Raising a lower bound one three-body moment at a time: 6 electrons in 5 orbitals of the molecule CN(F)F with its C–N bond stretched to 1.60 Å

The molecule CH₃F₂N (SMILES CN(F)F, with its heavy atoms numbered from the left), with its C–N bond stretched from 1.44 to 1.60 Å. Bond lengths in Å: C–H6 1.09. We keep 6 electrons in 5 delocalized RHF/cc-pVDZ orbitals, named by their main parts, and freeze the other 28. Filled in the mean field: 1 = σ(C–N) + σ(C–H6) + sp(N), 2 = σ(C–H6) − sp(N), 3 = σ(C–N) − sp(N). Empty: 4 = σ*(C–N), 5 = σ*(C–H6).

Let a_p and b_p remove an up and a down electron from orbital p, and E_pq = a_p†a_q + b_p†b_q. Then H = Σ h_pq E_pq + ½ Σ (pq|rs) (E_pq E_rs − δ_qr E_ps) is defined by these rounded integrals, with h_pq = h_qp and (pq|rs) = (qp|rs) = (rs|pq). Any others are set to zero. That can drop small repulsion integrals, apart from their mean field, which we add to h. With that and the rounding, this H is only a model of the active space. Energies are in millihartree.
h11 = −3469, h22 = −2714, h33 = −2860, h44 = −2449, h55 = −1790, h12 = 109, h13 = −46, h14 = 180, h15 = −53, h23 = −88, h24 = −152, h25 = −203, h34 = 48, h45 = −39
(11|11) = 685, (11|22) = 410, (11|33) = 567, (11|44) = 586, (11|55) = 372, (22|22) = 613, (22|33) = 346, (22|44) = 437, (22|55) = 591, (33|33) = 627, (33|44) = 497, (33|55) = 298, (44|44) = 612, (44|55) = 432, (55|55) = 629
(12|12) = 64, (13|13) = 94, (14|14) = 111, (15|15) = 18, (23|23) = 53, (24|24) = 28, (25|25) = 136, (34|34) = 79, (45|45) = 24
(11|12) = −64, (11|13) = 37, (11|14) = −87, (11|15) = 19, (11|23) = 42, (11|24) = 60, (11|25) = 60, (11|34) = −31, (11|45) = 29, (22|12) = 81, (22|14) = 38, (22|15) = 17, (22|23) = −61, (22|34) = 47, (33|12) = −84, (33|13) = −34, (33|14) = −75, (33|23) = 86, (33|24) = 25, (33|25) = 41, (33|34) = −81, (44|12) = −20, (44|13) = 74, (44|14) = −16, (44|15) = 27, (44|24) = 30, (44|25) = 96, (44|35) = −22, (55|12) = 92, (55|13) = 36, (55|14) = 63, (55|23) = −77, (55|34) = 69
(12|13) = 21, (12|14) = 56, (12|23) = −43, (12|34) = 37, (13|23) = −42, (13|25) = 24, (13|34) = 20, (14|15) = 18, (14|23) = −27, (14|24) = −15, (14|25) = 23, (14|34) = 68, (15|25) = 36, (23|34) = −36, (24|45) = 21, (25|34) = 24, (25|35) = −31

E₀ is the lowest energy of this finite-basis H for N↑ = 3 up and N↓ = 3 down electrons. Write u_p = a_p†a_p and d_p = b_p†b_p for the occupations. ⟨H⟩ is linear in the moments, the expectation values of normal-ordered products, which make up the reduced density matrices (RDMs). As H is real, we can take the state to be real, so that a product and its adjoint have the same moment. We also average every state over exchanging up and down, so that ⟨d1⟩ = ⟨u1⟩ and so on. Minimizing ⟨H⟩ over all values of the moments that meet a chosen set of necessary conditions is a semidefinite program, and gives a lower bound (the variational 2-RDM method, or bootstrap).

The N-representability conditions that we impose are:
- Sum rules: ⟨(N↑ − 3)X⟩ = ⟨(N↓ − 3)X⟩ = 0, where X is 1, a_p†a_q or b_p†b_q.
- Products of occupations have the moments of some probability distribution over determinants. Any other moment has the box bounds ±0.5.
- The square O†O has ⟨O†O⟩ ≥ 0 for every real combination O of the operators in a chosen basis, so that their moment matrix ⟨A†B⟩ is positive semidefinite. It has a block for each way of changing N↑ and N↓, up to exchanging them: a†a (with b†b and 1), a†b, aa, ba, a†a†, a†b†, a and a†. Complete blocks give the P (pair), Q (hole pair) and G (particle–hole) conditions.

This H is small enough to diagonalize, so we do that first. To make a trial state, we take the main kets of the exact lowest state, and optimize and round their amplitudes. This trial state, which we don't normalize, gives an upper bound. In its kets, pq creates the singlet pair a_p†b_q† + a_q†b_p†, and pp creates a_p†b_p†.
ψ = 1000|11 22 33⟩ − 80|11 33 55⟩ − 66|11 22 44⟩ − 56|22 33 44⟩ + 49|13 22 44⟩ − 19|11 23 55⟩ + 19|12 33 55⟩ − 15|11 33 44⟩ + 13|11 22 34⟩ − 12|11 25 34⟩ − 9|12 33 44⟩ − 9|14 25 33⟩ − 9|22 33 45⟩ − 7|22 33 55⟩ + 6|11 44 55⟩ + 5|14 22 33⟩ + 5|33 44 55⟩ − 4|13 44 55⟩ + 2|11 22 35⟩ + 2|11 25 44⟩ − 2|12 44 55⟩ − 2|13 22 55⟩ + 2|15 22 44⟩ + 2|23 44 55⟩
Its energy is U ≈ −11325.632, and its correlation energy, counted from its first ket, is 35. The orbitals hold 1.99, 1.98, 1.99, 0.03 and 0.02 electrons, each rounded separately. By the gap we mean U minus the lower bound, and by a gain or loss a rise or fall of the lower bound.

Let T be a product that moves one or two electrons, and let Π project on a pattern of occupations of some spin orbitals that T leaves alone, its spectators. The Cauchy–Schwarz inequality gives |⟨ΠT⟩| ≤ √(⟨ΠT†T⟩⟨ΠTT†⟩), which is the condition from a 2×2 moment matrix. For T = a1†a2, say, T†T = u2(1 − u1) and TT† = u1(1 − u2). So the right side has the probabilities of the determinants that ΠT acts on and leads to, and our distribution gives both. With one spectator for a T that moves two electrons, or two for a T that moves one, the left sides for all the patterns share a single new three-body moment z: the average of T times the spectators' occupations. Each confines z to an interval, and if the intervals don't meet, the minimizer is ruled out.

We start with these operators in the basis:
Complete blocks: a†a, a†b
The bound is then −11332.92.

At each step we add one three-body moment with its inequalities. A candidate's conflict is the highest lower end of its intervals minus the lowest upper end, which is never positive in a true state. We work it out for every new moment whose patterns can all occur. Where it is positive, we shortlist the moments with the largest conflicts, the best by a cheap score that uses ψ, and a few at random. We try each candidate by solving again, and keep the best. Those that we show or work through are picked afterwards: the winner, and a random sample of the others. Choices are made before rounding, and ties or very near ties are broken arbitrarily. Gains, losses and computed bounds follow from the rounded gaps, so a very small gain or loss shows as zero. Moments, matrix entries, weights and other diagnostics are each rounded from unrounded values, so they can disagree in the last digits, or show as zero when small. Numbers are computed in floating point unless they are called proved. Proved bounds are rounded outwards, and the windows between them come from the printed numbers, as do percentages. By the minimizer we mean the optimal moments, taken near their analytic centre if they aren't unique.

Step 1. The gap is 7.29. We try 15 candidates, and show 9.
The off-diagonal moments that lower the minimizer's energy most, relative to ψ, are ⟨a2†b2†b4a4⟩ = −0.10 (−0.01 in ψ; coefficient 56 in ⟨H⟩, counting every term with this moment), ⟨a1†b1†b4a4⟩ = −0.073 (−0.055 in ψ; coefficient 222 in ⟨H⟩), ⟨a2†b2†b5a5⟩ = −0.091 (−0.079 in ψ; coefficient 272 in ⟨H⟩) and ⟨a2†a4⟩ = 0.004 (0.000 in ψ; coefficient −608 in ⟨H⟩).
The minimizer's likeliest determinants, leaving out mirror images, have these probabilities (and in ψ): u1u2u3d1d2d3 0.98 (0.98), u1u4u5d3d4d5 0.0027 (0.0000), u3u4u5d3d4d5 0.0020 (0.0000), u1u2u4d2d3d4 0.0019 (0.0023), u1u2u4d1d2d4 0.0019 (0.0043), u1u3u5d1d3d5 0.0015 (0.0063), u1u2u4d1d3d4 0.0013 (0.0000).
(a) Take T = a2†b2†b4a4 and z = ⟨u5T⟩. The minimizer has ⟨T⟩ = −0.097 (−0.01 in ψ; coefficient 56 in ⟨H⟩).
For u5 = 1, |z| ≤ √(0.0080 × 0.000060) = 0.001.
For u5 = 0, |⟨T⟩ − z| ≤ √(0.00038 × 0.98) = 0.019, so −0.116 ≤ z ≤ −0.078.
The conflict is 0.077, and adding z gains 2.37.
(b) Take T = a3†b3†b4a4 and z = ⟨u2T⟩. The minimizer has ⟨T⟩ = −0.081 (−0.065 in ψ; coefficient 158 in ⟨H⟩).
For u2 = 1, |z| ≤ √(0.00188 × 0.98) = 0.043.
For u2 = 0, |⟨T⟩ − z| ≤ √(0.00062 × 0.0015) = 0.001, so −0.082 ≤ z ≤ −0.080.
The conflict is 0.037, and adding z gains 0.64.
Other candidates:
T | spectators | conflict | gain
a2†a5 | d2, d5 | 0.00021 | 0.00
a1†b1†b4a2 | u5 | 0.00023 | 0.00
a1†b1†b4a4 | u2 | 0.048 | 0.78
a1†b1†b4a4 | u5 | 0.048 | 0.78
a1†b1†b5a5 | u4 | 0.043 | 0.54
a2†b2†b4a4 | u1 | 0.037 | 1.05
a3†b3†b4a4 | u5 | 0.037 | 0.64
We keep T = a2†b2†b4a4 with spectator u5.

Step 2. The gap is 4.92. We try 17 candidates, and show 8.
(a) Take T = a1†b1†b4a4 and z = ⟨u2T⟩. The minimizer has ⟨T⟩ = −0.071 (−0.055 in ψ; coefficient 222 in ⟨H⟩).
For u2 = 1, |z| ≤ √(0.00082 × 0.98) = 0.028.
For u2 = 0, |⟨T⟩ − z| ≤ √(0.0018 × 0.0034) = 0.002, so −0.073 ≤ z ≤ −0.069.
The conflict is 0.041, and adding z gains 0.45.
(b) Take T = a3†b3†b4a4 and z = ⟨u5T⟩. The minimizer has ⟨T⟩ = −0.080 (−0.065 in ψ; coefficient 158 in ⟨H⟩).
For u5 = 1, |z| ≤ √(0.00031 × 0.0034) = 0.001.
For u5 = 0, |⟨T⟩ − z| ≤ √(0.00273 × 0.98) = 0.052, so −0.132 ≤ z ≤ −0.028.
The conflict is 0.027, and adding z gains 0.43.
Other candidates:
T | spectators | conflict | gain
a1†b1†b4a4 | u5 | 0.050 | 0.54
a1†b2†b5a5 | u4 | 0.016 | 0.10
a1†b3†b4a5 | u2 | 0.0085 | 0.00
a1†b3†b5a5 | u2 | 0.029 | 0.10
a2†b3†b5a5 | u4 | 0.026 | 0.01
a3†b3†b4a4 | u1 | 0.026 | 0.44
We keep T = a1†b1†b4a4 with spectator u5.

Step 3. The gap is 4.38. We try 16 candidates, and show 10.
Off the diagonal, the energy is lowered most by ⟨a2†a4⟩ = 0.004 (0.000 in ψ; coefficient −608 in ⟨H⟩), ⟨a1†b1†b4a4⟩ = −0.065 (−0.055 in ψ; coefficient 222 in ⟨H⟩), ⟨a3†b3†b4a4⟩ = −0.076 (−0.065 in ψ; coefficient 158 in ⟨H⟩) and ⟨a2†b2†b4a4⟩ = −0.042 (−0.015 in ψ; coefficient 56 in ⟨H⟩).
(a) Take T = a1†b1†b5a4 and z = ⟨u5T⟩. The minimizer has ⟨T⟩ = −0.0157 (−0.009 in ψ; coefficient 72 in ⟨H⟩).
For u5 = 1, |z| ≤ √(0.00043 × 0.00055) = 0.0005.
For u5 = 0, |⟨T⟩ − z| ≤ √(0 × 0.98) = 0.0000, so −0.0157 ≤ z ≤ −0.0157.
The conflict is 0.0152, and adding z gains 0.02.
(b) Take T = a1†b3†b4a4 and z = ⟨u5T⟩. The minimizer has ⟨T⟩ = −0.044 (−0.048 in ψ; coefficient 272 in ⟨H⟩).
For u5 = 1, |z| ≤ √(0.0026 × 0.0037) = 0.003.
For u5 = 0, |⟨T⟩ − z| ≤ √(0.0000065 × 0.98) = 0.003, so −0.047 ≤ z ≤ −0.041.
The conflict is 0.038, and adding z gains 0.36.
Other candidates:
T | spectators | conflict | gain
a2†a4 | u1, d3 | 0.00022 | 0.00
a1†a4†a5a2 | d1 | 0.00037 | 0.00
a1†a5†a4a2 | d4 | 0.0021 | 0.05
a1†b1†b5a5 | u4 | 0.031 | 0.35
a1†b2†b5a5 | u4 | 0.017 | 0.07
a1†b2†b5a5 | d4 | 0.017 | 0.05
a1†b3†b5a5 | u2 | 0.024 | 0.08
a2†b3†b5a5 | u4 | 0.017 | 0.05
We keep T = a1†b3†b4a4 with spectator u5.

Step 4. The gap is 4.02. We try 15 candidates, and show 7.
The minimizer's likeliest determinants, leaving out mirror images, have these probabilities (and in ψ): u1u2u3d1d2d3 0.98 (0.98), u1u3u5d1d3d5 0.0053 (0.0063), u1u2u4d1d2d4 0.0047 (0.0043), u2u3u4d2d3d4 0.0037 (0.0031), u1u2u4d2d3d4 0.0016 (0.0023), u1u3u4d1d3d4 0.0015 (0.0002), u1u4u5d3d4d5 0.0012 (0.0000).
(a) Take T = a1†a4 and z = ⟨u5d4T⟩. The minimizer has ⟨T⟩ = 0.0057 (0.0040 in ψ; coefficient 720 in ⟨H⟩), ⟨u5T⟩ = −0.0001 (0.00000 in ψ; coefficient 252 in ⟨H⟩) and ⟨d4T⟩ = −0.0010 (−0.00090 in ψ; coefficient −64 in ⟨H⟩).
For u5 = 1 and d4 = 1, |z| ≤ √(0.0016 × 0.00014) = 0.0005.
For u5 = 1 and d4 = 0, |⟨u5T⟩ − z| ≤ √(0.000051 × 0.0058) = 0.0005, so −0.0006 ≤ z ≤ 0.0004.
For u5 = 0 and d4 = 1, |⟨d4T⟩ − z| ≤ √(0.0055 × 0.00056) = 0.0018, so −0.0028 ≤ z ≤ 0.0008.
For u5 = 0 and d4 = 0, |⟨T⟩ − ⟨u5T⟩ − ⟨d4T⟩ + z| ≤ √(0 × 0.98) = 0.0000, so −0.0068 ≤ z ≤ −0.0068.
The conflict is 0.0063, and adding z gains 0.01.
(b) Take T = a1†b1†b5a4 and z = ⟨d4T⟩. The minimizer has ⟨T⟩ = −0.0186 (−0.009 in ψ; coefficient 72 in ⟨H⟩).
For d4 = 1, |z| ≤ √(0.00042 × 0.00065) = 0.0005.
For d4 = 0, |⟨T⟩ − z| ≤ √(0 × 0.98) = 0.0000, so −0.0186 ≤ z ≤ −0.0186.
The conflict is 0.0181, and adding z gains 0.15.
Other candidates:
T | spectators | conflict | gain
a1†a4 | u2, d4 | 0.0064 | 0.00
a1†a4 | d3, d4 | 0.0067 | 0.00
a1†b2†b5a5 | d4 | 0.016 | 0.04
a2†b3†b5a5 | u1 | 0.018 | 0.03
a2†b3†b5a5 | d4 | 0.015 | 0.07
We keep T = a1†b1†b5a4 with spectator d4.

Step 5. The gap is 3.87. We try 16 candidates, and show 8.
Off the diagonal, the energy is lowered most by ⟨a2†a4⟩ = 0.004 (0.000 in ψ; coefficient −608 in ⟨H⟩), ⟨a3†b3†b4a4⟩ = −0.077 (−0.065 in ψ; coefficient 158 in ⟨H⟩), ⟨a1†b1†b4a4⟩ = −0.062 (−0.055 in ψ; coefficient 222 in ⟨H⟩) and ⟨a2†b2†b4a4⟩ = −0.041 (−0.015 in ψ; coefficient 56 in ⟨H⟩).
Take T = a1†b2†b4a4 and z = ⟨d5T⟩. The minimizer has ⟨T⟩ = 0.0142 (0.009 in ψ; coefficient −60 in ⟨H⟩).
For d5 = 1, |z| ≤ √(0.0012 × 0.00011) = 0.0004.
For d5 = 0, |⟨T⟩ − z| ≤ √(0 × 0.98) = 0.0000, so 0.0142 ≤ z ≤ 0.0142.
The conflict is 0.0138, and adding z gains 0.05.
Other candidates:
T | spectators | conflict | gain
a1†a4 | u5, d4 | 0.0063 | 0.02
a1†a4 | d1, d4 | 0.0075 | 0.01
a2†a3†a5a4 | d4 | 0.013 | 0.00
a1†b2†b5a5 | d4 | 0.016 | 0.06
a2†b3†b5a4 | d4 | 0.0010 | 0.00
a2†b3†b5a5 | u4 | 0.015 | 0.03
a2†b3†b5a5 | d4 | 0.015 | 0.09
We keep T = a2†b3†b5a5 with spectator d4.

Step 6. The gap is 3.78. We try 18 candidates, and show 8.
(a) Take T = a1†a4 and z = ⟨d1d4T⟩. The minimizer has ⟨T⟩ = 0.0057 (0.0040 in ψ; coefficient 720 in ⟨H⟩), ⟨d1T⟩ = 0.0063 (0.0043 in ψ; coefficient −348 in ⟨H⟩) and ⟨d4T⟩ = −0.0011 (−0.00090 in ψ; coefficient −64 in ⟨H⟩).
For d1 = 1 and d4 = 1, |z| ≤ √(0.0027 × 0.00052) = 0.0012.
For d1 = 1 and d4 = 0, |⟨d1T⟩ − z| ≤ √(0 × 0.98) = 0.0000, so 0.0063 ≤ z ≤ 0.0063.
For d1 = 0 and d4 = 1, |⟨d4T⟩ − z| ≤ √(0.0041 × 0) = 0.0000, so −0.0011 ≤ z ≤ −0.0011.
For d1 = 0 and d4 = 0, |⟨T⟩ − ⟨d1T⟩ − ⟨d4T⟩ + z| ≤ √(0.00019 × 0.0000012) = 0.0000, so −0.0005 ≤ z ≤ −0.0005.
The conflict is 0.0074, and adding z gains 0.01.
(b) Take T = a1†b2†b4a4 and z = ⟨d5T⟩. The minimizer has ⟨T⟩ = 0.0144 (0.009 in ψ; coefficient −60 in ⟨H⟩).
For d5 = 1, |z| ≤ √(0.0013 × 0.00056) = 0.0009.
For d5 = 0, |⟨T⟩ − z| ≤ √(0 × 0.98) = 0.0000, so 0.0144 ≤ z ≤ 0.0144.
The conflict is 0.0135, and adding z gains 0.04.
Other candidates:
T | spectators | conflict | gain
a1†a4 | d1, d3 | 0.0068 | 0.01
a2†a4 | d1, d2 | 0.0051 | 0.00
a1†b2†b5a5 | d4 | 0.018 | 0.06
a2†b2†b5a5 | u4 | 0.0079 | 0.10
a1†b3†b5a5 | u2 | 0.010 | 0.03
a1†b3†b5a5 | d2 | 0.010 | 0.01
We keep T = a2†b2†b5a5 with spectator u4.

Step 7. The gap is 3.68. We try 16 candidates, and show 10.
Off the diagonal, the energy is lowered most by ⟨a2†a4⟩ = 0.004 (0.000 in ψ; coefficient −608 in ⟨H⟩), ⟨a1†b1†b4a4⟩ = −0.064 (−0.055 in ψ; coefficient 222 in ⟨H⟩), ⟨a3†b3†b4a4⟩ = −0.076 (−0.065 in ψ; coefficient 158 in ⟨H⟩) and ⟨a2†b2†b4a4⟩ = −0.041 (−0.015 in ψ; coefficient 56 in ⟨H⟩).
The minimizer's likeliest determinants, leaving out mirror images, have these probabilities (and in ψ): u1u2u3d1d2d3 0.97 (0.98), u1u3u5d1d3d5 0.0062 (0.0063), u1u2u4d1d2d4 0.0056 (0.0043), u2u3u4d2d3d4 0.0036 (0.0031), u1u3u4d1d3d4 0.0017 (0.0002), u1u2u4d2d3d4 0.0016 (0.0023), u1u2u5d1d3d5 0.0006 (0.0004).
(a) Take T = a1†a4 and z = ⟨d4d5T⟩. The minimizer has ⟨T⟩ = 0.0050 (0.0040 in ψ; coefficient 720 in ⟨H⟩), ⟨d4T⟩ = −0.0010 (−0.00090 in ψ; coefficient −64 in ⟨H⟩) and ⟨d5T⟩ = −0.0001 (0.00000 in ψ; coefficient 252 in ⟨H⟩).
For d4 = 1 and d5 = 1, |z| ≤ √(0.0010 × 0.000038) = 0.0002.
For d4 = 1 and d5 = 0, |⟨d4T⟩ − z| ≤ √(0.0057 × 0.00057) = 0.0018, so −0.0028 ≤ z ≤ 0.0008.
For d4 = 0 and d5 = 1, |⟨d5T⟩ − z| ≤ √(0.00021 × 0.0074) = 0.0012, so −0.0013 ≤ z ≤ 0.0011.
For d4 = 0 and d5 = 0, |⟨T⟩ − ⟨d4T⟩ − ⟨d5T⟩ + z| ≤ √(0 × 0.97) = 0.0000, so −0.0061 ≤ z ≤ −0.0061.
The conflict is 0.0059, and adding z gains 0.01.
(b) Take T = a1†b2†b5a5 and z = ⟨d4T⟩. The minimizer has ⟨T⟩ = −0.022 (−0.0189 in ψ; coefficient 144 in ⟨H⟩).
For d4 = 1, |z| ≤ √(0.00063 × 0.0078) = 0.002.
For d4 = 0, |⟨T⟩ − z| ≤ √(0 × 0.98) = 0.000, so −0.022 ≤ z ≤ −0.022.
The conflict is 0.020, and adding z gains 0.11.
Other candidates:
T | spectators | conflict | gain
a1†a4 | u2, d4 | 0.0060 | 0.01
a2†a4 | u1, d4 | 0.0046 | 0.01
a2†a4 | u5, d4 | 0.0042 | 0.01
a2†a3†a5a4 | d4 | 0.013 | 0.03
a1†a4†a5a2 | d1 | 0.00027 | 0.01
a1†a4†a5a2 | d5 | 0.00027 | 0.01
a1†b2†b5a5 | u2 | 0.0088 | 0.06
a3†b3†b5a4 | d2 | 0.00049 | 0.00
We keep T = a1†b2†b5a5 with spectator d4.

Step 8. The gap is 3.57. We try 16 candidates, and show 9.
(a) Take T = a1†a3 and z = ⟨u5d4T⟩. The minimizer has ⟨T⟩ = −0.00446 (−0.0058 in ψ; coefficient −184 in ⟨H⟩), ⟨u5T⟩ = 0.00020 (0.000214 in ψ; coefficient 144 in ⟨H⟩) and ⟨d4T⟩ = −0.00611 (−0.00590 in ψ; coefficient 296 in ⟨H⟩).
For u5 = 1 and d4 = 1, |z| ≤ √(0.00072 × 0.000443) = 0.00056.
For u5 = 1 and d4 = 0, |⟨u5T⟩ − z| ≤ √(0.000496 × 0.00060) = 0.00055, so −0.00035 ≤ z ≤ 0.00075.
For u5 = 0 and d4 = 1, |⟨d4T⟩ − z| ≤ √(0.005688 × 0.00750) = 0.00653, so −0.01264 ≤ z ≤ 0.00042.
For u5 = 0 and d4 = 0, |⟨T⟩ − ⟨u5T⟩ − ⟨d4T⟩ + z| ≤ √(0 × 0.00049) = 0.00000, so −0.00145 ≤ z ≤ −0.00145.
The conflict is 0.00110, and adding z gains 0.27.
(b) Take T = a2†a4 and z = ⟨u1d4T⟩. The minimizer has ⟨T⟩ = 0.0043 (0.000 in ψ; coefficient −608 in ⟨H⟩), ⟨u1T⟩ = 0.0040 (0.000 in ψ; coefficient 16 in ⟨H⟩) and ⟨d4T⟩ = −0.0002 (0.00004 in ψ; coefficient 120 in ⟨H⟩).
For u1 = 1 and d4 = 1, |z| ≤ √(0.0021 × 0.00049) = 0.0010.
For u1 = 1 and d4 = 0, |⟨u1T⟩ − z| ≤ √(0 × 0.98) = 0.0000, so 0.0040 ≤ z ≤ 0.0040.
For u1 = 0 and d4 = 1, |⟨d4T⟩ − z| ≤ √(0.00057 × 0.00015) = 0.0003, so −0.0005 ≤ z ≤ 0.0001.
For u1 = 0 and d4 = 0, |⟨T⟩ − ⟨u1T⟩ − ⟨d4T⟩ + z| ≤ √(0.00050 × 0) = 0.0000, so −0.0005 ≤ z ≤ −0.0005.
The conflict is 0.0045, and adding z gains 0.00.
Other candidates:
T | spectators | conflict | gain
a1†a4 | u2, d4 | 0.0073 | 0.01
a1†a4 | u5, d4 | 0.0074 | 0.01
a1†a4 | d4, d5 | 0.0073 | 0.02
a2†a4 | d4, d5 | 0.0040 | 0.00
a1†b3†b5a5 | u2 | 0.010 | 0.02
a2†b3†b4a5 | u1 | 0.014 | 0.02
a2†b3†b4a5 | u4 | 0.013 | 0.02
We keep T = a1†a3 with spectators u5 and d4.

Step 9. The gap is 3.30. We try 16 candidates, and show 10.
Off the diagonal, the energy is lowered most by ⟨a2†a4⟩ = 0.005 (0.000 in ψ; coefficient −608 in ⟨H⟩), ⟨u3a1†a4⟩ = 0.009 (0.004 in ψ; coefficient −380 in ⟨H⟩), ⟨d1a1†a4⟩ = 0.010 (0.004 in ψ; coefficient −348 in ⟨H⟩) and ⟨d3a1†a4⟩ = 0.010 (0.005 in ψ; coefficient −300 in ⟨H⟩).
(a) Take T = a2†a4 and z = ⟨u1d4T⟩. The minimizer has ⟨T⟩ = 0.0049 (0.000 in ψ; coefficient −608 in ⟨H⟩), ⟨u1T⟩ = 0.0046 (0.000 in ψ; coefficient 16 in ⟨H⟩) and ⟨d4T⟩ = −0.0002 (0.00004 in ψ; coefficient 120 in ⟨H⟩).
For u1 = 1 and d4 = 1, |z| ≤ √(0.0018 × 0.00064) = 0.0011.
For u1 = 1 and d4 = 0, |⟨u1T⟩ − z| ≤ √(0 × 0.98) = 0.0000, so 0.0046 ≤ z ≤ 0.0046.
For u1 = 0 and d4 = 1, |⟨d4T⟩ − z| ≤ √(0.00065 × 0.00017) = 0.0003, so −0.0005 ≤ z ≤ 0.0001.
For u1 = 0 and d4 = 0, |⟨T⟩ − ⟨u1T⟩ − ⟨d4T⟩ + z| ≤ √(0.00044 × 0.0000011) = 0.0000, so −0.0005 ≤ z ≤ −0.0005.
The conflict is 0.0051, and adding z gains 0.00.
(b) Take T = a1†b2†b5a5 and z = ⟨u4T⟩. The minimizer has ⟨T⟩ = −0.0207 (−0.0189 in ψ; coefficient 144 in ⟨H⟩).
For u4 = 1, |z| ≤ √(0.00067 × 0.0073) = 0.0022.
For u4 = 0, |⟨T⟩ − z| ≤ √(0.0000698 × 0.98) = 0.0083, so −0.0290 ≤ z ≤ −0.0124.
The conflict is 0.0102, and adding z gains 0.08.
Other candidates:
T | spectators | conflict | gain
a1†a4 | d4, d5 | 0.010 | 0.02
a2†a4 | u5, d4 | 0.0046 | 0.01
a2†a4 | d4, d5 | 0.0046 | 0.00
a2†a3†a5a4 | d4 | 0.014 | 0.01
a1†b1†b5a5 | u4 | 0.012 | 0.07
a1†b3†b4a5 | u4 | 0.0018 | 0.00
a2†b3†b4a5 | u1 | 0.015 | 0.02
a1†b4†b3a2 | u4 | 0.00030 | 0.01
We keep T = a1†b2†b5a5 with spectator u4.

Step 10. The gap is 3.22. We try 15 candidates, and show 7.
The minimizer's likeliest determinants, leaving out mirror images, have these probabilities (and in ψ): u1u2u3d1d2d3 0.98 (0.98), u1u3u5d1d3d5 0.0059 (0.0063), u1u2u4d1d2d4 0.0055 (0.0043), u2u3u4d2d3d4 0.0035 (0.0031), u1u2u4d2d3d4 0.0015 (0.0023), u1u3u4d1d3d4 0.0011 (0.0002), u1u2u5d1d3d5 0.0006 (0.0004).
(a) Take T = a1†a2 and z = ⟨u5d4T⟩. The minimizer has ⟨T⟩ = −0.00108 (−0.00113 in ψ; coefficient 436 in ⟨H⟩), ⟨u5T⟩ = −0.00187 (−0.00176 in ψ; coefficient 224 in ⟨H⟩) and ⟨d4T⟩ = 0.00054 (0.000522 in ψ; coefficient −80 in ⟨H⟩).
For u5 = 1 and d4 = 1, |z| ≤ √(0.000502 × 0.00075) = 0.00061.
For u5 = 1 and d4 = 0, |⟨u5T⟩ − z| ≤ √(0.000000000010 × 0.0066) = 0.00000, so −0.00187 ≤ z ≤ −0.00187.
For u5 = 0 and d4 = 1, |⟨d4T⟩ − z| ≤ √(0.00544 × 0.001113) = 0.00246, so −0.00192 ≤ z ≤ 0.00300.
For u5 = 0 and d4 = 0, |⟨T⟩ − ⟨u5T⟩ − ⟨d4T⟩ + z| ≤ √(0.000075 × 0) = 0.00000, so −0.00025 ≤ z ≤ −0.00025.
The conflict is 0.00162, and adding z gains 0.08.
(b) Take T = a1†b1†b5a5 and z = ⟨u2T⟩. The minimizer has ⟨T⟩ = −0.0235 (−0.007 in ψ; coefficient 36 in ⟨H⟩).
For u2 = 1, |z| ≤ √(0.000202 × 0.982) = 0.0141.
For u2 = 0, |⟨T⟩ − z| ≤ √(0.00020 × 0.0011) = 0.0005, so −0.0240 ≤ z ≤ −0.0230.
The conflict is 0.0089, and adding z gains 0.05.
Other candidates:
T | spectators | conflict | gain
a2†a4 | u5, d2 | 0.0054 | 0.01
a2†a4 | d4, d5 | 0.0049 | 0.00
a1†b2†b4a4 | d5 | 0.010 | 0.03
a2†b3†b4a5 | u4 | 0.015 | 0.01
a1†b4†b2a5 | d1 | 0.00032 | 0.01
We keep T = a1†a2 with spectators u5 and d4.

Step 11. The gap is 3.14. We try 17 candidates, and show 9.
Off the diagonal, the energy is lowered most by ⟨a2†a4⟩ = 0.005 (0.000 in ψ; coefficient −608 in ⟨H⟩), ⟨a3†b3†b4a4⟩ = −0.075 (−0.065 in ψ; coefficient 158 in ⟨H⟩), ⟨a1†b1†b4a4⟩ = −0.062 (−0.055 in ψ; coefficient 222 in ⟨H⟩) and ⟨d1a1†a4⟩ = 0.008 (0.004 in ψ; coefficient −348 in ⟨H⟩).
(a) Take T = a2†b3†b4a5 and z = ⟨u1T⟩. The minimizer has ⟨T⟩ = −0.0153 (−0.0118 in ψ; coefficient 96 in ⟨H⟩).
For u1 = 1, |z| ≤ √(0.0000350 × 0.98) = 0.0059.
For u1 = 0, |⟨T⟩ − z| ≤ √(0.00063 × 0.00010) = 0.0003, so −0.0156 ≤ z ≤ −0.0150.
The conflict is 0.0091, and adding z gains 0.00.
(b) Take T = a2†b3†b5a4 and z = ⟨u5T⟩. The minimizer has ⟨T⟩ = 0.00164 (0.0000 in ψ; coefficient 0 in ⟨H⟩).
For u5 = 1, |z| ≤ √(0.00046 × 0.000057) = 0.00016.
For u5 = 0, |⟨T⟩ − z| ≤ √(0 × 0.98) = 0.00000, so 0.00164 ≤ z ≤ 0.00164.
The conflict is 0.00148, and adding z gains 0.00.
Other candidates:
T | spectators | conflict | gain
a1†a3 | u2, d5 | 0.00050 | 0.09
a2†a4 | u5, d2 | 0.0040 | 0.00
a2†a4 | u5, d4 | 0.0038 | 0.00
a2†a3†a5a4 | d1 | 0.0090 | 0.00
a1†b2†b4a4 | d3 | 0.0088 | 0.00
a1†b2†b4a4 | d5 | 0.0086 | 0.02
a1†b3†b5a5 | u4 | 0.012 | 0.03
We keep T = a1†a3 with spectators u2 and d5.

Step 12. The gap is 3.05. We try 19 candidates, and show 10.
(a) Take T = a2†a4 and z = ⟨u5d4T⟩. The minimizer has ⟨T⟩ = 0.0056 (0.000 in ψ; coefficient −608 in ⟨H⟩), ⟨u5T⟩ = 0.0003 (0.00002 in ψ; coefficient 0 in ⟨H⟩) and ⟨d4T⟩ = −0.0002 (0.00004 in ψ; coefficient 120 in ⟨H⟩).
For u5 = 1 and d4 = 1, |z| ≤ √(0.0011 × 0.00026) = 0.0005.
For u5 = 1 and d4 = 0, |⟨u5T⟩ − z| ≤ √(0.00052 × 0.00075) = 0.0006, so −0.0003 ≤ z ≤ 0.0009.
For u5 = 0 and d4 = 1, |⟨d4T⟩ − z| ≤ √(0.0010 × 0.00053) = 0.0007, so −0.0009 ≤ z ≤ 0.0005.
For u5 = 0 and d4 = 0, |⟨T⟩ − ⟨u5T⟩ − ⟨d4T⟩ + z| ≤ √(0.000000066 × 0.98) = 0.0003, so −0.0058 ≤ z ≤ −0.0052.
The conflict is 0.0049, and adding z gains 0.01.
(b) Take T = a1†b1†b5a5 and z = ⟨u4T⟩. The minimizer has ⟨T⟩ = −0.0220 (−0.007 in ψ; coefficient 36 in ⟨H⟩).
For u4 = 1, |z| ≤ √(0.00012 × 0.0069) = 0.0009.
For u4 = 0, |⟨T⟩ − z| ≤ √(0.000122 × 0.976) = 0.0109, so −0.0329 ≤ z ≤ −0.0111.
The conflict is 0.0102, and adding z gains 0.05.
Other candidates:
T | spectators | conflict | gain
a1†a4 | u5, d4 | 0.0018 | 0.00
a2†a4 | d4, d5 | 0.0049 | 0.00
a1†b1†b5a5 | u2 | 0.011 | 0.04
a1†b1†b5a5 | u3 | 0.0066 | 0.01
a1†b2†b4a4 | d3 | 0.0088 | 0.01
a1†b2†b4a4 | d5 | 0.0087 | 0.02
a1†b3†b5a5 | u2 | 0.010 | 0.02
a1†b3†b5a5 | u4 | 0.010 | 0.02
We keep T = a1†b1†b5a5 with spectator u4.

With 12 three-body moments, the bound is −11328.63 and the gap is 3.00. We stop here to keep the program small. This is what each of the earlier moments is now worth:
T | spectators | gain when added | loss if removed now
a2†b2†b4a4 | u5 | 2.37 | 0.62
a1†b1†b4a4 | u5 | 0.54 | 0.41
a1†b3†b4a4 | u5 | 0.36 | 0.00
a1†b1†b5a4 | d4 | 0.15 | 0.05
a2†b3†b5a5 | d4 | 0.09 | 0.23
a2†b2†b5a5 | u4 | 0.10 | 0.28
a1†b2†b5a5 | d4 | 0.11 | 0.05
a1†a3 | u5, d4 | 0.27 | 0.04
a1†b2†b5a5 | u4 | 0.08 | 0.06
a1†a2 | u5, d4 | 0.08 | 0.08
a1†a3 | u2, d5 | 0.09 | 0.08
For comparison, complete P, Q and G conditions with our distribution over determinants but none of these inequalities would leave a gap of 1.050. Adding the T1 and T2 conditions as well, ⟨O†O + OO†⟩ ≥ 0 for every cubic O, would leave 0.077.

The sum-of-squares certificate for the conditions that we chose, rounded to rational numbers and verified in exact arithmetic, proves E₀ ≥ −11328.64.

With the trial state, we have proved −11328.64 ≤ E₀ ≤ −11325.63, a window of 3.01, or 8.6% of ψ's correlation energy. Our earlier diagonalization gave E₀ ≈ −11325.71, so the lower bound is off by 2.93 and the upper by 0.08.